Effective mass along ∇x from the ground state's density, in a rectangular lattice with plane group p2mg

In the infinite continuum, H = −∇² + (∇²√ρ)/√ρ has ground state √ρ, where

ρ = 1 + 0.4 C₁ + 0.9 C₂ − 0.2 C₃
C₁ = cos y
C₂ = sin x sin y
C₃ = cos 2y

The coordinates are the phases of the reciprocal basis vectors, in which ∇² = ∂x² + 0.5∂y². For small k along ∇x the lowest band is φ|k|². Bound φ = m/m*, which is also a mean-field condensate's superfluid fraction at this density.

Bounds are rounded outwards (lower ones down, upper ones up). Percentages come from the printed numbers.

For periodic u, the state √ρ exp(iκ(x + u)) has energy κ²J, where J = ⟨ρ|∇(x + u)|²⟩ is a mean over the cell. The best u is exact to order κ², so φ = min J. Subdividing the cell proves 0.07 ≤ ρ ≤ 2.15, so φ ≥ 0.07. By Cauchy–Schwarz, any conserved current also gives a lower bound. A uniform one gives φ ≥ 1/⟨1/ρ⟩ ≥ 0.59, and straight streamlines (Leggett) the mean of each line's harmonic mean, φ ≥ 0.76. At fixed x, ρ averages to 1, so no u(x) improves on φ ≤ 1.

Any u has a residual r = ∇·ρ∇(x + u), and correcting it would lower J by exactly ⟨r (−∇·ρ∇)⁻¹ r⟩. Replacing ρ there by its extremes puts the minimum between J − R/0.07 and J − R/2.15, where R = ⟨r (−∇²)⁻¹ r⟩. These five waves are needed, with −∇²f = tf:

wave | t | mean square
f₁ = cos x sin y | 1.5 | 1/4
f₂ = cos x sin 2y | 3 | 1/4
f₃ = sin 2x | 4 | 1/2
f₄ = cos x sin 3y | 5.5 | 1/4
f₅ = sin 2x cos 2y | 6 | 1/4

∇x·∇C₁ = 0, ∇x·∇C₂ = f₁ and ∇x·∇C₃ = 0. So u = 0 has r = 0.9 f₁ and R = 0.9²×(1/4)/1.5 ≈ 0.1350, giving −0.93 ≤ φ ≤ 0.94, which gains nothing from below. Next vary u in f₁.

−∇·(C₁∇f₁) = f₂
−∇·(C₂∇f₁) = (1/2) f₃ − (3/4) f₅
−∇·(C₃∇f₁) = −(1/4) f₁ + (5/4) f₄

With coefficient c₁, J = 1 − 0.45 c₁ + 0.3875 c₁². Near its minimum, u = 0.58 f₁ has J ≈ 0.869 and
r = 0.001 f₁ − 0.232 f₂ − 0.261 f₃ + 0.145 f₄ + 0.3915 f₅.
Then R ≈ 0.0203 (its largest parts being 42% from f₃, 31% from f₅ and 22% from f₂), so 0.57 ≤ φ ≤ 0.86. The best u has the symmetry of ∇x·∇ρ, and all such waves up to a cutoff give:

symmetrized waves in u | J ≤ | φ ≥ | φ ≤ | width/(1 − φ) | time
1 with t ≤ 1.5 | 0.87 | 0.57 | 0.86 | 180% | 5 ms
3 with t ≤ 4 | 0.86 | 0.69 | 0.85 | 99.5% | 0.6 ms
7 with t ≤ 8.5 | 0.846 | 0.792 | 0.844 | 32% | 0.5 ms
16 with t ≤ 16.5 | 0.8401 | 0.8350 | 0.8400 | 3.1% | 0.6 ms
36 with t ≤ 36 | 0.83934 | 0.83852 | 0.83931 | 0.49% | 0.9 ms
81 with t ≤ 76.5 | 0.839216 | 0.839187 | 0.839215 | 0.017% | 6 ms
179 with t ≤ 169.5 | 0.83921036 | 0.83920996 | 0.83921035 | 0.00024% | 3 ms

So 1.19159636 ≤ m*/m ≤ 1.19159692. Second order in ρ − 1 gives 1 − 0.1350, which is provably too high, by about 16% of 1 − φ. Along ∇y, φ lies in [0.762, 0.763], so that direction is heavier.

Changing the modulation gives:

ρ | second order | certified φ
1 + 0.2 C₁ + 0.45 C₂ − 0.1 C₃ | 0.966 | [0.965, 0.966]
1 − 0.2 C₁ − 0.45 C₂ + 0.1 C₃ | 0.966 | [0.964, 0.965]
1 + 0.9 C₂ − 0.2 C₃ | 0.865 | [0.851, 0.852]
1 + 0.4 C₁ − 0.2 C₃ | 1 | 1